Rydberg blockade on a 16-site fragment of the face-centred cubic lattice, at detuning Δ = 1.5

Among 16 atoms, the blockaded pairs are 1–2, 1–5, 2–3, 2–5, 2–6, 3–4, 3–5, 3–6, 4–6, 5–6, 5–8, 5–9, 6–8, 6–9, 7–8, 8–9, 8–11, 8–12, 9–10, 9–11, 9–12, 11–12, 11–13, 11–14, 11–15, 12–14, 12–15, 12–16, 13–14, 14–15, 15–16. No such pair may be doubly excited. In units of half the Rabi frequency, H = −Σ σˣᵢ − Δk on the allowed configurations, where k counts excited atoms and Δ = 1.5. Bound the lowest energy E₀.

Bounds, including those on Hψ/ψ, ⟨k⟩ and the cliques' levels, are rounded outwards (lower ones down, upper ones up). Widths come from the printed bounds.

Keeping the blockade only inside the cliques {1,2,5}, {3,4,6}, {7,8}, {9,10}, {11,13,14}, {12,15,16} enlarges the space, which can only lower the energy. Each clique is then a superatom whose drive grows as √size, with lowest level −(1.5 + √(2.25 + 4×3))/2 > −2.638 and −(1.5 + √(2.25 + 4×2))/2 > −2.351, so E₀ ≥ −4×2.638 − 2×2.351 = −15.254.

Off-diagonal elements are ≤ 0, so E₀ ≥ min Hψ/ψ for any ψ > 0 (Barta). The N(k) configurations with k excitations leave at most F(k) atoms free to be excited. Take ψ = 0.88ᵏ. Then Hψ/ψ (last column) is lowest for an excited set that leaves the most free:
k | N | such a set | its free atoms | F | −k/0.88 − 1.5k − 0.88F ≥
0 | 1 | {} | {1…16} | 16 | −14.08
1 | 16 | {7} | {1…6,9…16} | 14 | −14.96
2 | 89 | {7,10} | {1…6,11…16} | 12 | −15.84
3 | 224 | {1,7,10} | {3,4,6,11…16} | 9 | −15.83
4 | 283 | {1,3,7,10} | {11…16} | 6 | −15.83
5 | 176 | {1,3,7,10,13} | {12,15,16} | 3 | −15.83
6 | 43 | {1,3,7,9,13,15} | {} | 0 | −15.82
So this ψ gives E₀ ≥ −15.84. From above, ψ = 1.3ᵏ weights the rows by N×1.69ᵏ ≈ 1, 27.0, 254, 1081, 2309, 2426, 1002. The unrounded weights give ⟨k⟩ ≥ 4.388, so E₀ ≤ −(1.5 + 2/1.3)⟨k⟩ ≤ −13.33.

Now let ψ be any function of k. Barta gives E₀ ≥ −15.82 if every ratio r(k) = ψ(k+1)/ψ(k) has F(k)r(k) ≤ 15.82 − 1.5k − k/r(k−1). Rounding each down:
  r(0) = 15.82/16 → 0.988
  r(1) = (15.82 − 1.5 − 1/0.988)/14 → 0.95
  r(2) = (15.82 − 3 − 2/0.95)/12 → 0.892
  r(3) = (15.82 − 4.5 − 3/0.892)/9 → 0.884
  r(4) = (15.82 − 6 − 4/0.884)/6 → 0.882
  r(5) = (15.82 − 7.5 − 5/0.882)/3 → 0.883
and finally 15.82 − 9 − 6/0.883 ≈ 0.025 ≥ 0. This is a tridiagonal eigenproblem with squared off-diagonals (k+1)F(k) = 16, 28, 36, 36, 30, 18. Rayleigh's upper bound replaces F(k) by its mean (k+1)N(k+1)/N(k), giving 16, 2²×89/16 ≈ 22.3, 3²×224/89 ≈ 22.7, 4²×283/224 ≈ 20.2, 5²×176/283 ≈ 15.5, 6²×43/176 ≈ 8.80.

Or each excited atom brings its own factor:
atoms | neighbours | factor | true occupation ≈
7, 10 | 7: {8} | 1.37 | 0.68
1, 4, 13, 16 | 1: {2,5} | 1.1 | 0.50
2, 3, 14, 15 | 2: {1,3,5,6} | 0.84 | 0.14
5, 6, 11, 12 | 5: {1,2,3,6,8,9} | 0.71 | 0.07
8, 9 | 8: {5,6,7,9,11,12} | 0.86 | 0.08
Of the 832 configurations, none is worse than the first of these three:
  {4,5,7,10,12,13} excited, none free: −9 − 2/1.1 − 2/0.71 − 2/1.37 ≥ −15.095
  {1,3,7,9,13,15} excited, none free: −9 − 2/1.1 − 2/0.84 − 1/1.37 − 1/0.86 ≥ −15.092
  {4,5,7,10} excited, {11…16} free: −6 − 1/1.1 − 1/0.71 − 2/1.37 − 2×0.71 − 2×1.1 − 2×0.84 ≥ −15.078
So E₀ ≥ −15.095, against −15.84 with one factor.

Barta's and Rayleigh's bounds, each optimized separately, with parameters counted after symmetry and widths relative to the 4.9892 that driving provably gains below −9:
  ψ(k), from the two tridiagonal eigenvalues (6 parameters): [−15.8146, −13.3563], 49%
  a factor per excited atom (5 parameters): [−15.0835, −13.9121], 23%
  × a function of k (10 parameters): [−14.8331, −13.9144], 18%
  × a factor per free atom (13 parameters): [−14.2504, −13.9816], 5.4%
  × second-neighbour pair factors (19 parameters): [−14.2033, −13.9824], 4.4%
  eigenvector (all 832 configurations): [−13.9893, −13.9892]

Eigenvectors also give E₀ ≥ −12.9278 at Δ = 1.25 and −15.1026 at 1.75. By concavity in Δ, the ground state's ⟨k⟩ lies between 4(13.9892 − 12.9278) = 4.2456 and 4(15.1026 − 13.9892) = 4.4536.